Anticommutation bounds for Ising bonds with mixed axes in a field on a 9-site fragment of the simple cubic lattice

With Pauli matrices X, Y, Z on 9 sites, H is the sum of
−2XᵢXⱼ on i–j = 1–6, 2–3, 2–5, 3–4, 3–8, 4–7, 8–9
−ZᵢZⱼ on i–j = 3–6, 5–6, 6–7, 6–9
−Zᵢ on every site
Bound its lowest eigenvalue E₀.

Bounds, including those on the stars' eigenvalues, are rounded outwards (lower ones down, upper ones up). Percentages come from the printed bounds.

The 20 terms alone give E₀ ≥ −7×2 − 13×1 = −27. If strings P anticommute in pairs, (Σ cP)² = Σ c². Split H into such groups, and add up their minima:
  −2X₁X₆ − Z₁ ≥ −√5
  −2X₂X₃ − Z₂ ≥ −√5
  −2X₂X₅ − Z₅ ≥ −√5
  −2X₃X₄ − Z₄ ≥ −√5
  −2X₃X₈ − Z₈ ≥ −√5
  −2X₄X₇ − Z₇ ≥ −√5
  −2X₈X₉ − Z₉ ≥ −√5
  the 6 terms left, one by one, ≥ −6
So E₀ ≥ −7×√5 − 6×1 ≥ −21.653.

Halving some terms between two groups does better:
  −X₁X₆ − Z₁ ≥ −√2
  −X₁X₆ − Z₆ ≥ −√2
  −X₂X₃ − Z₃Z₆ ≥ −√2
  −X₂X₃ − Z₂ ≥ −√2
  −X₂X₅ − Z₅Z₆ ≥ −√2
  −X₂X₅ − Z₅ ≥ −√2
  −X₃X₄ − Z₃ ≥ −√2
  −X₃X₄ − Z₄ ≥ −√2
  −2X₃X₈ − Z₈ ≥ −√5
  −X₄X₇ − Z₆Z₇ ≥ −√2
  −X₄X₇ − Z₇ ≥ −√2
  −X₈X₉ − Z₆Z₉ ≥ −√2
  −X₈X₉ − Z₉ ≥ −√2
So E₀ ≥ −12×√2 − √5 ≥ −19.207.

Or split H into stars, each with the field on a site and half of each of its bonds. Their lowest eigenvalues are at least −1.415 for {1}, −2.237 for {2,4,8}, −3.355 for {3}, −1.803 for {5,7,9} and −3.163 for {6}, so E₀ ≥ −20.053.

From above, take a stabilizer state with Z₁ = Z₅ = Z₆ = Z₉ = X₂X₃ = X₃X₄ = X₃X₈ = X₄X₇ = +1. Then Z₅Z₆ = Z₅·Z₆ = +1 and Z₆Z₉ = Z₆·Z₉ = +1. The other 10 terms average 0, as each anticommutes with one of these (X₁X₆ with Z₁, X₂X₅ with Z₅, X₈X₉ with Z₉, Z₃Z₆ with X₂X₃, Z₆Z₇ with X₄X₇, Z₂ with X₂X₃, Z₃ with X₂X₃, Z₄ with X₃X₄, …). So E₀ ≤ −4×2 − 6×1 = −14.

Diagonalization certifies −17.88834 ≤ E₀ ≤ −17.88833. Relative to that upper bound, the groups are 7.4% off, the stars 12% and the stabilizer state 22%. A moment bound minimizes ⟨H⟩ requiring only ⟨O†O⟩ ≥ 0, for O in the span of 1 and:
  the 27 single Paulis (32 moments after symmetry): E₀ ≥ −20.222, 13% off
  the 20 terms, knowing only which anticommute (Lovász): E₀ ≥ −19.124, 6.9% off
  the terms, with their true products (51 moments): E₀ ≥ −18.823, 5.2% off
  + all strings on a site or bond (178 moments, 0.1 s): E₀ ≥ −17.929, 0.23% off
  + products of touching terms (248 moments, 0.3 s): E₀ ≥ −17.901, 0.071% off
  + products of any two terms (592 moments, 2 s): E₀ ≥ −17.88853, 0.0011% off

Uncertified means of each type of term:
term | Lovász | last relaxation | a ground state
XX | 0.733 | 0.706 | 0.706
ZZ | 0.690 | 0.598 | 0.598
Z | 0.677 | 0.624 | 0.624